Rydberg blockade on a king's graph with vacancies (12 atoms), at detuning Δ = 4

12 atoms sit on a square grid of spacing 1 (dots are empty):
  1  2  3  4
  .  5  .  6
  7  8  9  .
 10  . 11 12
A radius of 1.6 blockades 20 pairs: 1–2, 1–5, 2–3, 2–5, 3–4, 3–5, 3–6, 4–6, 5–7, 5–8, 5–9, 6–9, 7–8, 7–10, 8–9, 8–10, 8–11, 9–11, 9–12, 11–12. No such pair may be doubly excited. In units of half the Rabi frequency, H = −Σ σˣᵢ − Δk on the allowed configurations, where k counts excited atoms and Δ = 4. Bound the lowest energy E₀.

Bounds, including those on Hψ/ψ, ⟨k⟩ and the cliques' levels, are rounded outwards (lower ones down, upper ones up). Widths come from the printed bounds.

Keeping the blockade only inside the cliques {1,2,5}, {3,4,6}, {7,8,10}, {9,11,12} enlarges the space, which can only lower the energy. Each clique is then a superatom whose drive grows as √size, with lowest level −(4 + √(16 + 4×3))/2 > −4.646, so E₀ ≥ −4×4.646 = −18.584.

Off-diagonal elements are ≤ 0, so E₀ ≥ min Hψ/ψ for any ψ > 0 (Barta). The N(k) configurations with k excitations leave at most F(k) atoms free to be excited. Take ψ = 1.54ᵏ. Then Hψ/ψ (last column) is lowest for an excited set that leaves the most free:
k | N | such a set | its free atoms | F | −k/1.54 − 4k − 1.54F ≥
0 | 1 | {} | {1…12} | 12 | −18.48
1 | 12 | {1} | {3,4,6…12} | 9 | −18.51
2 | 46 | {1,3} | {7…12} | 6 | −18.54
3 | 69 | {1,3,7} | {9,11,12} | 3 | −18.57
4 | 35 | {1,3,7,9} | {} | 0 | −18.6
So this ψ gives E₀ ≥ −18.60. From above, ψ = 2.1ᵏ weights the rows by N×4.41ᵏ ≈ 1, 52.9, 895, 5918, 13,238. The unrounded weights give ⟨k⟩ ≥ 3.6085, so E₀ ≤ −(4 + 2/2.1)⟨k⟩ ≤ −17.87.

Now let ψ be any function of k. Barta gives E₀ ≥ −18.59 if every ratio r(k) = ψ(k+1)/ψ(k) has F(k)r(k) ≤ 18.59 − 4k − k/r(k−1). Rounding each down:
  r(0) = 18.59/12 → 1.549
  r(1) = (18.59 − 4 − 1/1.549)/9 → 1.549
  r(2) = (18.59 − 8 − 2/1.549)/6 → 1.549
  r(3) = (18.59 − 12 − 3/1.549)/3 → 1.551
and finally 18.59 − 16 − 4/1.551 ≈ 0.011 ≥ 0. This is a tridiagonal eigenproblem with squared off-diagonals (k+1)F(k) = 12, 18, 18, 12. Rayleigh's upper bound replaces F(k) by its mean (k+1)N(k+1)/N(k), giving 12, 2²×46/12 ≈ 15.3, 3²×69/46 ≈ 13.5, 4²×35/69 ≈ 8.12.

Barta's and Rayleigh's bounds, each optimized separately, with parameters counted after symmetry and widths relative to the 2.1099 that driving provably gains below −16:
  ψ(k), from the two tridiagonal eigenvalues (4 parameters): [−18.5831, −17.8757], 34%
  a factor per excited atom (12 parameters): [−18.5831, −18.0554], 25%
  × a function of k (15 parameters): [−18.5718, −18.0562], 24%
  × a factor per free atom (23 parameters): [−18.2029, −18.1079], 4.5%
  × pair factors at distance 2 in the blockade graph (44 parameters): [−18.1679, −18.1085], 2.8%
  eigenvector (all 163 configurations): [−18.1100, −18.1099]

Eigenvectors also give E₀ ≥ −17.2205 at Δ = 3.75 and −19.0091 at 4.25. By concavity in Δ, the ground state's ⟨k⟩ lies between 4(18.1099 − 17.2205) = 3.5576 and 4(19.0091 − 18.1099) = 3.5968. So a measurement finds one of the 35 maximum independent sets with probability ≥ ⟨k⟩ − 3 ≥ 0.5576 (numerically 0.64).